Anticommutators of three-fermion operators for the Hubbard model on the infinite square lattice

The number of electrons is free. h is the hopping below for each spin, plus U(n↑ − ½)(n↓ − ½) on each site of one cell. Letters name the sites of a cell, subscripts give the cell's coordinates, and H is the sum of h over all translations. Enclose the ground-state energy per cell, e₀, for
  (a) the hopping (−4a₀₀†a₁₀ − a₀₀†a₀₁ + h.c.), with U = 32
  (b) the hopping (−3a₀₀†a₁₀ − a₀₀†a₀₁ + h.c.), with U = 24
  (c) the hopping (−4a₀₀†a₁₀ − a₀₀†a₀₁ + h.c.), with U = 8
  (d) the hopping (−2a₀₀†a₁₀ − a₀₀†a₀₁ + h.c.), with U = 8

Bounds are rounded outwards (lower ones down, upper ones up). Percentages come from the rounded numbers as printed.

(a) For the annihilator χ of one site and spin, let ζ = 2n − 1 for the opposite spin there. Let η be (U/8)ζχ plus each neighbour's annihilator times a share of that bond's hopping. Then η†η + ηη† is the number r², the sum of the squared coefficients. With A = rχ + η and B = rχ − η, A†A + BB† = 2r(r + K), where K is the site's shares of the bonds plus half its interaction. So K ≥ −r. Take, for one translate of each site,
  at a₁₁, η = 4ζa₁₁ − (1/2)a₁₀ − 2a₀₁ − 2a₂₁ − (1/2)a₁₂, r² = 16 + 1/4 + 4 + 4 + 1/4 = 49/2
Each bond's two shares add up to its hopping, so H is the sum of the K over sites and spins, and e₀ ≥ −2(7√2/2) = −7√2 ≥ −9.8995.

For an upper bound, use a product of dimers, between which hopping has mean 0. A dimer with hopping t and repulsions U and U′ has the ground-state energy −√(4t² + (U + U′)²/16), and a lone electron has −U/4. Take the dimer a₁₀–a₂₀, repeated under the translations (x, y) with x even. Averaging over two cells, e₀ ≤ (−√(64 + 256))/2 = −4√5 ≤ −8.9442.

Hence −9.8995 ≤ e₀ ≤ −8.9442, a gap of 101% of the trial energy's depth below the level of separate atoms (at −8).

(b) Take, for one translate of each site,
  at a₁₁, η = 3ζa₁₁ − (1/2)a₁₀ − (3/2)a₀₁ − (3/2)a₂₁ − (1/2)a₁₂, r² = 9 + 1/4 + 9/4 + 9/4 + 1/4 = 14
So e₀ ≥ −2(√14) = −2√14 ≥ −7.4834.

Take the dimer a₁₀–a₂₀, repeated under the translations (x, y) with x even. Averaging over two cells, e₀ ≤ (−√(36 + 144))/2 = −3√5 ≤ −6.7082.

Hence −7.4834 ≤ e₀ ≤ −6.7082, a gap of 109% of the trial energy's depth below the level of separate atoms (at −6).

(c) Take, for one translate of each site,
  at a₁₁, η = ζa₁₁ − (1/2)a₁₀ − 2a₀₁ − 2a₂₁ − (1/2)a₁₂, r² = 1 + 1/4 + 4 + 4 + 1/4 = 19/2
So e₀ ≥ −2(√38/2) = −√38 ≥ −6.1645.

Take the dimer a₁₀–a₂₀, repeated under the translations (x, y) with x even. Averaging over two cells, e₀ ≤ (−√(64 + 16))/2 = −2√5 ≤ −4.4721.

Hence −6.1645 ≤ e₀ ≤ −4.4721, a gap of 68% of the trial energy's depth below the level of separate atoms (at −2).

(d) Take, for one translate of each site,
  at a₁₁, η = ζa₁₁ − (1/2)a₁₀ − a₀₁ − a₂₁ − (1/2)a₁₂, r² = 1 + 1/4 + 1 + 1 + 1/4 = 7/2
So e₀ ≥ −2(√14/2) = −√14 ≥ −3.7417.

Take the dimer a₁₀–a₂₀, repeated under the translations (x, y) with x even. Averaging over two cells, e₀ ≤ (−√(16 + 16))/2 = −2√2 ≤ −2.8284.

Hence −3.7417 ≤ e₀ ≤ −2.8284, a gap of 110% of the trial energy's depth below the level of separate atoms (at −2).